The scattering parameter of the finite-range potential 1/r + 6r² in two dimensions, |m| = 1, bounded by its Born series

In the continuum in two dimensions, H = −∇² + g v(r) (ħ = 1, mass ½), with v(r) = 1/r + 6r² for r < 1 and v = 0 beyond. At zero energy and |m| = 1 the radial function R approaches r − a/r. How tightly do N Born terms confine a at g = −0.93 and g = 15, and what changes with |m| = 2?

Bounds are rounded outwards (lower ones down, upper ones up), as is the limit on the eigenvalues x, but coefficients in formulas go to the nearest. Percentages, except shares of μ, come from the printed numbers.

Expand R/r = Σ(−g)ⁿfₙ from the free solution f₀ = 1. Later orders are bounded and solve −fₙ₊₁″ − 3fₙ₊₁′/r = v fₙ with fₙ₊₁′(1) = −2fₙ₊₁(1). Then a = m₀g − m₁g² + m₂g³ − …, with mₙ = fₙ₊₁(1).

v f₀ = 1/r + 6r²
f₁ = 5/4 − r/3 − r⁴/4
m₀ = 2/3 ≈ 0.6666667
v f₁ = 5/(4r) − 1/3 + 15r²/2 − 9r³/4 − 3r⁶/2
f₂ = 557/480 − 5r/12 + r²/24 − 5r⁴/16 + 9r⁵/140 + 3r⁸/160
m₁ = 467/840 ≈ 0.5559524
v f₂ = 557/(480r) − 5/12 + r/24 + 557r²/80 − 45r³/16 + 11r⁴/35 − 15r⁶/8 + 453r⁷/1120 + 9r¹⁰/80
f₃ = 40651/40320 − 557r/1440 + 5r²/96 − r³/360 − 557r⁴/1920 + 9r⁵/112 − 11r⁶/1680 + 3r⁸/128 − 151r⁹/36960 − 3r¹²/4480
m₂ = 52457/110880 ≈ 0.4730970
v f₃ = 40651/(40320r) − 557/1440 + 5r/96 + 121897r²/20160 − 1671r³/640 + 11r⁴/28 − 13r⁵/560 − 557r⁶/320 + 453r⁷/896 − 229r⁸/5280 + 9r¹⁰/64 − 1241r¹¹/49280 − 9r¹⁴/2240
f₄ = 309886613/358758400 − 40651r/120960 + 557r²/11520 − r³/288 − 121897r⁴/483840 + 1671r⁵/22400 − 11r⁶/1344 + 13r⁷/35280 + 557r⁸/25600 − 151r⁹/29568 + 229r¹⁰/633600 − 3r¹²/3584 + 1241r¹³/9609600 + r¹⁶/71680
m₃ = 191861/475200 ≈ 0.4037479
m₄ ≈ 0.3447230, m₅ ≈ 0.2943499, m₆ ≈ 0.2513409

These are moments of a positive measure μ on the eigenvalues x of the Birman–Schwinger kernel K = √v (−∇²)⁻¹ √v, and a = ∫ g dμ/(1 + gx). Here Tr K = 5/4 = 1.25 and Tr K² = 91/120 ≈ 0.75833, which exceeds each x², so 0 < x < 1/1.14. For g > −1.14, Jensen's inequality for dμ shows that (2g/3)/(1 + 467g/560) is below a for repulsion and above it for attraction. For x dμ it gives a ≤ 2g/3 − (467g²/840)/(1 + 52457g/61644). For (1 − 1.14x)dμ, whose mean is (m₁ − 1.14m₂)/(m₀ − 1.14m₁) = 30717/60764, it gives a ≥ 0.0776016g/(1 + 30717g/60764) + 0.589065g/(1 + 50g/57). With m₀m₂ − m₁² = 147043/23284800, m₀m₃ − m₁m₂ = 343451/55883520 and m₁m₃ − m₂² ≈ 0.00064379, the two-point Gauss rule sharpens the first formula to (2g/3 + 0.0928582g²)/(1 + 0.973216g + 0.101947g²). Decimals are shown rounded, while these formulas, the Born sums and the bounds use unrounded ones. The tables use such rules for N moments, fixing nodes at the ends of the range as needed (Radau, Lobatto), and gaps are relative to a as found by direct integration.

At g = −0.93 the sector has no bound state, since 0.93 < 1.14:
N | Born sum | lower | upper | gap
1 | −0.6200 | −3.37 | −0.62 | 93%
2 | −1.101 | −3.24 | −2.76 | 16%
3 | −1.481 | −3.12 | −2.925 | 6.6%
4 | −1.783 | −3.005 | −2.94776 | 1.9%
5 | −2.023 | −2.9500 | −2.948192 | 0.061%
6 | −2.214 | −2.948303 | −2.94821352 | 0.0030%
Direct integration (uncertified) gives −2.94821382, so the four-term sum misses by 40% and the Gauss rule by 0.015%.

At g = 15 the series diverges, its radius being below m₀/m₁ ≈ 1.199:
N | Born sum | lower | upper | gap
1 | 10.00 | 0.706 | 10.00 | 1150%
2 | −115.1 | 0.740 | 1.165 | 53%
3 | 1482 | 0.759 | 0.913 | 19%
4 | −18960 | 0.8016 | 0.889 | 11%
5 | 242800 | 0.8023 | 0.8111 | 1.1%
6 | −3110000 | 0.80716 | 0.8106 | 0.43%
7 | 3.983×10⁷ | 0.80719 | 0.80758 | 0.048%
Direct integration (uncertified) gives 0.80747, so the upper bound has 93% of the slack at N = 4. The hard sphere's a ≤ 1 beats the upper bound up to N = 2.

With |m| = 2, R approaches r² − a/r², R/r² = Σ(−g)ⁿfₙ, f₀ = 1 and −fₙ₊₁″ − 5fₙ₊₁′/r = v fₙ with fₙ₊₁′(1) = −4fₙ₊₁(1):
v f₀ = 1/r + 6r²
f₁ = 5/8 − r/5 − 3r⁴/16
m₀ = 19/80 = 0.2375
v f₁ = 5/(8r) − 1/5 + 15r²/4 − 111r³/80 − 9r⁶/8
f₂ = 1671/6400 − r/8 + r²/60 − 15r⁴/128 + 37r⁵/1200 + 3r⁸/256
m₁ = 5/64 = 0.078125
v f₂ = 1671/(6400r) − 1/8 + r/60 + 5013r²/3200 − 111r³/128 + 157r⁴/1200 − 45r⁶/64 + 1259r⁷/6400 + 9r¹⁰/128
f₃ = 983/10240 − 1671r/32000 + r²/96 − r³/1260 − 5013r⁴/102400 + 37r⁵/1920 − 157r⁶/72000 + 15r⁸/2048 − 1259r⁹/748800 − 3r¹²/8192
m₂ = 2498469/93184000 ≈ 0.02681221
m₃ ≈ 0.009280820
Now Tr K = 5/8 = 0.625 and Tr K² = 421/3200 ≈ 0.13156, so 0 < x < 1/2.7. For g > −2.7, 0.0636447g/(1 + 0.215794g) + 0.173855g/(1 + 10g/27) ≤ a ≤ 19g/80 − (5g²/64)/(1 + 0.343196g). At g = −0.93 that is −0.32069 ≤ a ≤ −0.32012, around the integrated −0.3202606, a gap of 0.18% instead of 6.6%. The Gauss rule (19g/80 + 0.0202321g²)/(1 + 0.414135g + 0.0233351g²) gives a ≤ −0.3202589. Numerically, the largest x is 1/2.882 instead of 1/1.171, and its share of μ 93% instead of 97%.